Local energies of the cluster–Ising chain in a field

Each site n ∈ ℤ has a spin ½, with Pauli matrices Xₙ, Yₙ, Zₙ, and

H = Σₙ [−ZₙXₙ₊₁Zₙ₊₂ − 0.5 (ZₙZₙ₊₁ + Xₙ)].

Bound the ground-state energy per site, e, by Barta's inequality with Jastrow functions.

Bounds are rounded outwards (lower ones down, upper ones up), but a fraction's decimal after ≈ is rounded to the nearest. Gaps come from the printed bounds.

No pattern of turns by π about z, repeating every one or two sites, makes all off-diagonal elements negative. So replace each by minus its size, which gives an energy e′ ≤ e. The gaps below include e − e′. The ground state is then nonnegative, so for any ψ > 0, e′ is an average of the local energy Hψ/ψ per site over configurations, and at least its minimum.

For ψ = 1 the local energy is −2 on the repeated pattern ↑, −1 on ↑↓, −2/3 on ↑↑↓ and −0.5 on ↑↑↓↓, and a search of all patterns finds nothing lower than −2.

For ψ = Πₙ u^((1/2) ZₙZₙ₊₁), lowering Zₙ multiplies ψ by u^(−Zₙ₋₁ − Zₙ₊₁) (with the values before the move).

pattern | local energy | at u = 7/6
↑ | −0.5 − 1.5u⁻² | −1.6020
↑↓ | 0.5 − 1.5u² | −1.5417
↑↑↓ | −1/6 − 0.5u² | −0.8472
↑↑↑↓ | −0.25 − 0.375(u⁻² + u²) | −1.0359

Each piece of the local energy depends on at most three consecutive spins, so a configuration is a path through overlapping words, and the lowest is a cycle. The table shows a few, including the lowest from a search of them all, the pattern ↑, so e ≥ −157/98 ≈ −1.6020. In units of 1/1176, the pieces that depend on a word's last spin and on none later add up to −1884 on ↑↑↑, 0 on ↑↑↓, −1813 on ↑↓↑, −1176 on ↑↓↓, −1176 on ↓↑↑, −1813 on ↓↑↓, 0 on ↓↓↑, −1884 on ↓↓↓. Each is at least −1884.

For ψ = Πₙ u^((1/2) ZₙZₙ₊₁) v^((1/2) ZₙZₙ₊₂), lowering Zₙ multiplies ψ by u^(−Zₙ₋₁ − Zₙ₊₁) v^(−Zₙ₋₂ − Zₙ₊₂).

pattern | local energy | at u = 6/5, v = 7/6
↑ | −0.5 − 1.5u⁻²v⁻² | −1.2653
↑↓ | 0.5 − 1.5u²v⁻² | −1.0869
↑↑↓ | −1/6 − 0.5u²v² | −1.1467
↑↑↑↓ | −0.375(u⁻²v² + u²v²) − 0.25v⁻² | −1.27313

With words of five spins, the search finds no cycle below the pattern ↑↑↑↓, so e ≥ −1.2732.

A matrix-product state of bond dimension 32 gives e ≤ −1.153. Each row below optimizes one factor for every product of z components of its type and of even degree. The factors printed above were simplified, so a row of the same type can do better. A gap is the distance to −1.153 as a fraction of |e| ≈ 1.153.

products | factors | e ≥ | gap | some lowest patterns | time
pairs, distance ≤ 1 | 1 | −1.582 | 37% | ↑, ↑↓ | 0.01 s
pairs, distance ≤ 2 | 2 | −1.257 | 9.0% | ↑, ↑↓, ↑↓↓↓ | 0.01 s
pairs, distance ≤ 3 | 3 | −1.257 | 9.0% | ↑, ↑↓, ↑↓↓↓ | 0.01 s
pairs, distance ≤ 4 | 4 | −1.245 | 8.0% | ↑, ↑↑↓, ↑↑↑↑↑↓ | 0.02 s
pairs, distance ≤ 5 | 5 | −1.245 | 8.0% | ↑, ↑↑↓, ↑↑↑↑↑↓ | 0.01 s
pairs, distance ≤ 6 | 6 | −1.244 | 7.9% | ↑↓↓↓, ↑↑↓↑↓, ↑↑↑↑↑↓ | 0.06 s
degree ≤ 4, distance ≤ 5 | 15 | −1.180 | 2.3% | ↑, ↑↓, ↑↑↓ | 0.08 s
degree ≤ 4, distance ≤ 6 | 26 | −1.174 | 1.8% | ↑, ↑↓, ↑↑↓ | 0.3 s

So local energies and that state give −1.174 ≤ e ≤ −1.153. The lower bound comes from the optimized factors of the row “degree ≤ 4, distance ≤ 6”, by a separate certificate that is not printed. For comparison, locally translation-invariant density matrices on six spins give e ≥ −1.178 (0.1 s), a gap of 0.025, which is 1.2 times wider than the 0.021 of local energies.